Proving the ground-state spin of a dimer of σ-, π- and δ-bonded ions with four electrons as Hund's coupling varies

The cluster has eight orbitals and four electrons, with model parameters in eV:
- ions A and B: orbitals σ, π, π′ and δ at ε = 0, with σ raised by 1; U = 4, J = 0.8
Each atom has Σ εᵢnᵢ + U Σ nᵢ↑nᵢ↓, plus Kanamori's (U − 5J/2)nᵢnⱼ − 2J Sᵢ·Sⱼ + J(c†ᵢ↑c†ᵢ↓cⱼ↓cⱼ↑ + h.c.) for each pair of its orbitals. The hopping −t Σσ (c†ᵢσ cⱼσ + h.c.) has t = 1.6 for A(σ)–B(σ); t = 0.8 for A(π)–B(π) and A(π′)–B(π′); t = 0.2 for A(δ)–B(δ).

Let H(λ) be this Hamiltonian with J multiplied by λ. E(S) is the finite model's lowest energy with four electrons and total spin S. Which spin is lowest at each point of 0.2 ≤ λ ≤ 0.8?

Lower bounds are rounded down, intervals where the spin is proved are rounded inwards, and those that contain a crossing outwards. Percentages come from the printed intervals.

Values on a grid prove nothing in between, but each E is a minimum of functions linear in λ, and so is concave. It therefore lies above the chord through any two lower bounds, between their points, and below the straight line ⟨H(λ)⟩ of any one trial state, whose slope is that state's energy of the J terms per unit λ. The lower bounds below come from verified Cholesky factorizations (the numbers of multiplets are 336 for S = 0 and 70 for S = 2; 0.4 s in all), and the lines from the lowest state at each point, rounded upwards.

λ | E(0) ≥ | line above E(0) | E(2) ≥ | line above E(2) | other spins ≥
0.2 | 5.8512 | 6.6291 − 3.889λ | 6.2837 | 7.3702 − 5.4318λ | 6.1019
0.537 | 4.4314 | 6.8099 − 4.429λ | 4.4308 | 7.4222 − 5.5704λ | 4.5969
0.55 | 4.3737 | 6.8157 − 4.4397λ | 4.3584 | 7.4256 − 5.5765λ | 4.5365
0.8 | 3.2440 | 6.9087 − 4.5807λ | 2.9484 | 7.5153 − 5.7085λ | 3.3425

The lines above E(2) from λ = 0.55 and 0.8 meet at λ ≈ 0.67955, at a height of 3.6361. The nearest rival chord, under E(0), is at 3.7883 there and clears both ends too, so S = 2 on that whole interval. Between λ = 0.8 and 0.55, the chord under E(0) minus the line 7.5153 − 5.7085λ above E(2) goes from 0.2955 to −0.001925, which gives S = 2 from 0.8 down to 0.552. The points were chosen one at a time, each near the middle of a long stretch that was still open. Using every interval's chords and the lines from its two ends, they decide this much:

point added | proved | share of the range left open
0.2 and 0.8 | S = 0 on (0.2, 0.497); S = 2 on (0.584, 0.8) | 15%
0.55 | S = 0 on (0.2, 0.535); S = 2 on (0.539, 0.8) | 0.67%
0.537 | S = 0 on (0.2, 0.53632); S = 2 on (0.53663, 0.8) | 0.052%

The singlet and the quintet cross somewhere in 0.53632 ≤ λ ≤ 0.53663. At λ = 0.537 their lines' slopes are −4.429 and −5.5704, so raising λ favours the quintet.